Ground-state conditions on ⟨X⟩ for the transverse-field Ising ferromagnet on the stacked square-octagon lattice, J = (−1, −1, −1), h = 2

Spins 1/2 with Pauli matrices X, Y, Z sit on the infinite stacked square-octagon lattice (identical layers directly above each other). Its 3D cell has four sites (A1 to A4), and A4(0,−1,0) is A4 shifted by (0,−1,0) cells. Each cell's ten bonds form three symmetry classes:
class 1, J₁ = −1: A1–A2, A1–A3, A2–A4, A3–A4 (in a layer, making squares)
class 2, J₂ = −1: A1–A4(0,−1,0), A2–A3(1,0,0) (in a layer, making dimers)
class 3, J₃ = −1: A1–A1(0,0,1), A2–A2(0,0,1), A3–A3(0,0,1), A4–A4(0,0,1) (between layers, making chains)
H = Σ J ZᵢZⱼ − h Σ Xᵢ counts each bond once, with h = 2. Bound x, the mean of ⟨X⟩ over the sites, from both sides, for every periodic state that has the least energy per site, e.

Bounds and ranges are rounded outwards (lower ends down, upper ends up). Widths and percentages come from the printed numbers.

Let z₁, z₂, z₃ be the means of ⟨ZZ⟩ over each class and x that of ⟨X⟩ over the sites. Then e = −z₁ − 0.5 z₂ − z₃ − 2x. A ground state is stationary, ⟨[H, O]⟩ = 0 for any local O. It is also stable, ⟨P†[H, P]⟩ ≥ 0, as no local operator P can lower its energy (Bratteli–Kishimoto–Robinson). Both conditions are linear in the state, so they survive averaging over symmetries.

Call A1 site 0 and its neighbours A2, A3, A4(0,−1,0), A1(0,0,1), A1(0,0,−1) sites 1 to 5. Then
  [H, Z₀]/2i = 2Y₀
  [H, Y₀]/2i = −2Z₀ + X₀Z₁ + X₀Z₂ + X₀Z₃ + X₀Z₄ + X₀Z₅
For P = aZ₀ + ibY₀, stability reads a²(2x) + 2ab(2) + b²(2x + 2z₁ + z₂ + 2z₃) ≥ 0 for all real a and b. So x > 0 and, since |⟨ZZ⟩| ≤ 1, the determinant gives 2x² + 5x ≥ 2. That alone proves x ≥ 0.350.
Stationarity of Y₀Z₁, with equivalent strings merged, is
  x + 2⟨Y₀Y₁⟩ − 2z₁ + ⟨X₀Z₁Z₂⟩ + ⟨X₀Z₁Z₃⟩ + 2⟨X₀Z₁Z₄⟩ = 0.

Any state bounds e from above. These repeat a unit along the given cell vectors, perhaps with commuting or disjoint gates on top, so that interval arithmetic can evaluate them on the infinite lattice.
optimized unit | repeated by | e ≤
four unentangled spins | (1,0,0) (0,1,0) (0,0,1) | −2.9 + 10⁻⁶
four spins with 10 commuting gates exp(−iθSᶻSᶻ), one a bond, in local axes | (1,0,0) (0,1,0) (0,0,1) | −2.9040
one 16-site cluster | (1,0,0) (0,1,1) (0,1,−3) | −2.9028
one 16-site cluster joined by four 4-site gates | (1,0,0) (0,1,2) (0,1,−2) | −2.9041

The matrix ⟨P†Q⟩ over any list of operators is positive semidefinite in every state. A ground state averaged over symmetries keeps its energy, so entries can be equated under translations and 16 point operations, and many vanish or coincide by spin symmetries and time reversal. Optimizing over the remaining entries, or moments, is a semidefinite program, whose dual certificate is verified in interval arithmetic. The list is centred on A1, with 1 included, and reach is the sum of an operator's sites' distances from the centre, in bonds. This positivity uses X, Y, Z to reach 2 (57); H's own bond strings to reach 1 (5); other Pauli strings on bonds to reach 1 (40); products of spins two steps apart to reach 2 (207). Stability uses X, Y, Z to reach 1 (18); bond strings to reach 1 (45). The equations come from those short products O of two listed operators whose commutator needs no new moment. Each row minimizes and maximizes x, and also e where no trial energy is assumed.
row | constraints | moments | equations | x | width, of the possible 2 | e | seconds for x
1 | positivity, and e at most the unentangled state's | 1274 | 0 | 0.355 to 0.478 | 6.2% | ≥ −2.9082 | 4
2 | positivity, and e at most the best trial state's | 1274 | 0 | 0.373 to 0.459 | 4.3% | ≥ −2.9082 | 4
3 | positivity and stationarity, with no trial state | 1274 | 33 | −0.887 to 0.887 | 89% | −2.9078 to 2.9078 | 3
4 | row 3, and stability for P on one site | 1274 | 33 | 0.399 to 0.887 | 24% | −2.9078 to −2.0203 | 4
5 | row 3, and stability for sums of one-site operators | 1274 | 33 | 0.401 to 0.886 | 24% | −2.9078 to −2.1515 | 4
6 | row 5, with bond strings in those sums | 1274 | 33 | 0.408 to 0.877 | 23% | −2.9078 to −2.2483 | 4
7 | row 6 without stationarity | 1274 | 0 | 0.407 to 0.885 | 24% | −2.9081 to −2.2346 | 4
8 | row 6, and e at most the best trial state's | 1274 | 33 | 0.408 to 0.422 | 0.70% | ≥ −2.9078 | 4
9 | row 8 with longer lists | 2369 | 186 | 0.408 to 0.417 | 0.45% | ≥ −2.9055 | 35

Row 9 takes H's own bond strings to reach 3 (25); three-spin products to reach 2 (270) for positivity and X, Y, Z to reach 2 (57) for stability. The trial energy alone (row 2) leaves a window of 0.086, stability and stationarity alone (row 6) leave 0.469, and together (row 8) they leave 0.014. With no wavefunction at all, the conditions prove e ≤ −2.2483, which is weaker than even the unentangled state.

The rows' certificates aren't printed. Row 9 gives the best lower bound on e, and a trial state the best upper one. So −2.9055 ≤ e ≤ −2.9041. Quantum Monte Carlo on 768 sites at temperature 1/10 gives an uncertified −2.9039 ± 0.0006, which is 0.0002 above the upper bound, but within its error of it.
The result is 0.408 ≤ x ≤ 0.417, from row 9. The unentangled state has 0.400, which is ruled out, and the best trial state has 0.408. Row 8 also bounds other symmetry-averaged means:
mean | proved range
z₁ | 0.823 to 0.836
z₂ | 0.820 to 0.836
z₃ | 0.823 to 0.836
ZZ on A1–A4 (2 steps apart) | 0.815 to 0.833
ZZ on A1–A2(0,0,1) (2 steps apart) | 0.818 to 0.833
ZZ on A1–A4(0,0,1) (3 steps apart) | 0.809 to 0.837

At other fields, row 6 needs no trial state to give:
h | x | e | width of e's range, relative to its lower end
0.5 | 0.100 to 0.703 | −2.5251 to −0.8267 | 67%
1 | 0.200 to 0.778 | −2.6005 to −1.3207 | 49%
1.5 | 0.303 to 0.834 | −2.7275 to −1.7854 | 35%
2.5 | 0.516 to 0.909 | −3.1441 to −2.7165 | 14%
3 | 0.627 to 0.932 | −3.4392 to −3.1906 | 7.2%
4 | 0.850 to 0.960 | −4.2114 to −4.1526 | 1.4%